Lowest level of a quantum-well structure with 250 meV barriers

In this cross-section the outer rectangles reach to infinity. The inner columns are 4, 6 and 4 nm wide, and the inner rows, from the top, 8 and 4 nm high.

  1    2    3   [4]   5
  6    7   [8]  [9]  10
 11  [12] [13] [14]  15
 16  [17]  18  [19]  20

Brackets mark the well material, with V = 0 and effective mass m = 0.045. Elsewhere V = 250 meV and m = 0.08. Bound the lowest level E of −∇·c∇ + V in the plane, where c = (38.1/m) meV·nm², and its binding energy below the continuum of the quantum wells. Then bound the probabilities of some well-occupied rectangles.

Bounds, including those on the binding energy and probabilities, are rounded outwards (lower ones down, upper ones up). Gaps, binding energies and the probabilities' ranges come from the printed bounds.

In meV and nm, c = 846.7 in the well and 476.3 outside. Motion along any one column or row costs at least that line's one-dimensional lowest level ε.

line | well widths | ε ≥
column 1, 6, 11, 16 | no well | 250
column 2, 7, 12, 17 | unbounded | 0
column 3, 8, 13, 18 | 12 nm | 29.3
column 4, 9, 14, 19 | unbounded | 0
column 5, 10, 15, 20 | no well | 250
row 1, 2, 3, 4, 5 | 4 nm | 107.4
row 6, 7, 8, 9, 10 | 10 nm | 37.8
row 11, 12, 13, 14, 15 | 14 nm | 23.4
row 16, 17, 18, 19, 20 | 4 nm and 4 nm | 105

The outermost lines put the continuum's edge between 105.011 and 105.012. With ε as the potential along the other axis, and the smaller c throughout, the adiabatic bound is E ≥ 34.2 by columns and 49.0 by rows. Hard walls around a 10×12 nm rectangle give E ≤ 846.7×61π²/3600 ≤ 141.6, too high to show binding.

Hersch's method gives each shared border its own number p, and adds p∫ψ² over that border to the energy on one side and −p∫ψ² on the other, which changes nothing in total. Each rectangle then separates into intervals with these Robin coefficients at their ends (c∂ψ/∂n + pψ = 0), and E is at least the lowest rectangle's level. The table gives each interval's two coefficients and its ground state, with rounded constants and coordinates measured within the rectangle, and adds up the exact levels, each rounded down.

rectangle | x ends: ground state | y ends: ground state | level ≥
1 | (open, −296): exp(0.622x) | (−58, open): exp(−0.122y) | 250 − 184.0 − 7.1 = 58.9
2 | (296, −216): sinh(0.450x + 0.91) | (−212, open): exp(−0.445y) | 250 − 96.3 − 94.4 = 59.3
3 | (216, −142): sinh(0.294x + 0.77) | (−268, open): exp(−0.563y) | 250 − 41.4 − 150.9 = 57.7
4 | (142, 294): cos(0.324x − 0.48) | (−162, open): exp(−0.191y) | 89.0 − 31.0 = 58.0
5 | (−294, open): exp(−0.617x) | (−72, open): exp(−0.151y) | 250 − 181.5 − 10.9 = 57.6
6 | (open, −222): exp(0.466x) | (−204, 58): cosh(0.429(8−y) + 0.29) | 250 − 103.5 − 87.6 = 58.9
7 | (222, −286): cosh(0.602x + 1.0) | (−100, 212): sinh(0.204(8−y) + 0.50) | 250 − 172.5 − 19.9 = 57.6
8 | (286, 36): sin(0.205x + 0.55) | (26, 268): sin(0.161(8−y) + 0.47) | 35.5 + 21.9 = 57.4
9 | (−36, 310): sin(0.212(4−x) + 0.52) | (42, 162): cos(0.152y − 0.32) | 38.0 + 19.5 = 57.5
10 | (−310, open): exp(−0.651x) | (22, 72): cos(0.142y − 0.32) | 250 − 201.8 + 9.5 = 57.7
11 | (open, −338): exp(0.710x) | (60, 204): cos(0.324y − 0.37) | 250 − 239.9 + 49.9 = 60.0
12 | (338, −128): sin(0.0353x + 0.088) | (154, 100): cos(0.260y − 0.61) | 1.0 + 57.0 = 58.0
13 | (128, 34): cos(0.164x − 0.74) | (248, −26): cos(0.203y − 0.96) | 22.7 + 35.0 = 57.7
14 | (−34, 308): sin(0.214(4−x) + 0.53) | (166, −42): cos(0.150y − 0.92) | 38.6 + 18.9 = 57.5
15 | (−308, open): exp(−0.647x) | (70, −22): cos(0.127y − 0.86) | 250 − 199.2 + 7.7 = 58.5
16 | (open, −296): exp(0.622x) | (open, −60): exp(0.126y) | 250 − 184.0 − 7.6 = 58.4
17 | (296, 126): cos(0.318x − 0.83) | (open, −154): exp(0.182y) | 85.4 − 28.1 = 57.3
18 | (−126, −146): cosh(0.362x − 0.93) | (open, −248): exp(0.521y) | 250 − 62.5 − 129.2 = 58.3
19 | (146, 294): cos(0.326x − 0.49) | (open, −166): exp(0.196y) | 89.9 − 32.6 = 57.3
20 | (−294, open): exp(−0.617x) | (open, −70): exp(0.147y) | 250 − 181.5 − 10.3 = 58.2

Hence E ≥ 57.3, set by rectangles 17 and 19. Subdividing tightens this. Each row below uses the optimal p on its grid for the lower bound, and Rayleigh–Ritz with piecewise biquadratic functions for the upper one. Those end in exponential tails.

parts per inner side | per open side | numbers p | lower | upper | gap/binding | time
1 | 1 | 31 | 57.67 | 62.21 | 9.9% | 9 ms
2 | 2 | 142 | 58.70 | 59.44 | 1.6% | 20 ms
4 | 4 | 604 | 59.04 | 59.22 | 0.39% | 60 ms
8 | 8 | 2488 | 59.149 | 59.193 | 0.096% | 0.3 s
16 | 17 | 10676 | 59.179 | 59.191 | 0.026% | 1.7 s

It binds by 45.820 to 45.833 meV (the table divides by the first), where the adiabatic bound allows 56.1 and the certificate 47.8.

Add a potential ±v where the ground state has probability P. As a trial state it gives E(±v) ≤ E ± vP, so with E ≤ 59.191, Hersch's lower bounds on E(+v) and E(−v) confine P.

place | v | E(+v) ≥ | E(−v) ≥ | proved range of P | best trial state
8 | 5 | 60.938 | 57.288 | 34.9% to 38.1% | 36.5%
9 | 5 | 60.174 | 58.078 | 19.6% to 22.3% | 21.0%
13 | 5 | 59.954 | 58.309 | 15.2% to 17.7% | 16.4%
14 | 5 | 59.580 | 58.699 | 7.7% to 9.9% | 8.8%
the barrier | 5 | 59.558 | 58.730 | 7.3% to 9.3% | 8.3%